Proving the ground-state spin of a complete bipartite graph of 2 and 6 sites as a site energy varies

The eight sites have one orbital each, and the 12 bonds are 2–3, 1–3, 1–4, 1–5, 1–6, 1–7, 1–8, 2–4, 2–5, 2–6, 2–7 and 2–8. The Hamiltonian is H = −t Σ hᵢⱼ + U Σ nᵢ↑nᵢ↓ + V Σ (nᵢ − 1)(nⱼ − 1), where hᵢⱼ = Σσ (c†ᵢσ cⱼσ + h.c.) hops along a bond. Here t = 1, U = 8 and V = 2 on the bonds, so energies are in units of t.

Let H(λ) be this Hamiltonian with the energy of site 3 lowered by λ. E(S) is the finite model's lowest energy with seven electrons and total spin S. Which spin is lowest at each point of 4 ≤ λ ≤ 6?

Lower bounds are rounded down, intervals where the spin is proved are rounded inwards, and those that contain a crossing outwards. Percentages come from the printed intervals.

Values on a grid prove nothing in between, but each E is a minimum of functions linear in λ, and so is concave. It therefore lies above the chord through any two lower bounds, between their points, and below the straight line ⟨H(λ)⟩ of any one trial state, whose slope is that state's occupation of the shifted sites, with a minus sign. The lower bounds below come from verified Cholesky factorizations (the numbers of multiplets are 2352 for S = 1/2 and 216 for S = 5/2; 14 s in all), and the lines from the lowest state at each point, rounded upwards.

λ | E(1/2) ≥ | line above E(1/2) | E(5/2) ≥ | line above E(5/2) | other spins ≥
4 | −8.4727 | −4.4267 − 1.0114λ | −8.8327 | −4.2434 − 1.1473λ | −8.5564
5.5 | −10.5703 | −1.5468 − 1.6406λ | −10.6850 | −3.2782 − 1.3466λ | −10.6030
5.9 | −11.2391 | −1.2016 − 1.7012λ | −11.2387 | −2.8446 − 1.4227λ | −11.2272
6 | −11.4099 | −1.121 − 1.7147λ | −11.3819 | −2.7267 − 1.4425λ | −11.3882

The lines above E(5/2) from λ = 4 and 5.5 meet at λ ≈ 4.84295, at a height of −9.7997. The nearest rival chord, under the other spins, is at −9.7065 there and clears both ends too, so S = 5/2 on that whole interval. Between λ = 5.5 and 5.9, the chord under E(1/2) minus the line −3.2782 − 1.3466λ above E(5/2) goes from 0.1142 to −0.01596, which gives S = 5/2 from 5.5 up to 5.850. The points were chosen one at a time, each near the middle of a long stretch that was still open. Using every interval's chords and the lines from its two ends, they decide this much:

point added | proved | share of the range left open
4 and 6 | S = 5/2 on (4, 5.02); S = 1/2 on (5.94, 6) | 46%
5.5 | S = 5/2 on (4, 5.88); S = 1/2 on (5.92, 6) | 2.0%
5.9 | S = 5/2 on (4, 5.8977); S = 1/2 on (5.9001, 6) | 0.12%

The sextet and the doublet cross somewhere in 5.8977 ≤ λ ≤ 5.9001. At λ = 5.9 their lines' slopes are −1.4227 and −1.7012, so raising λ favours the doublet.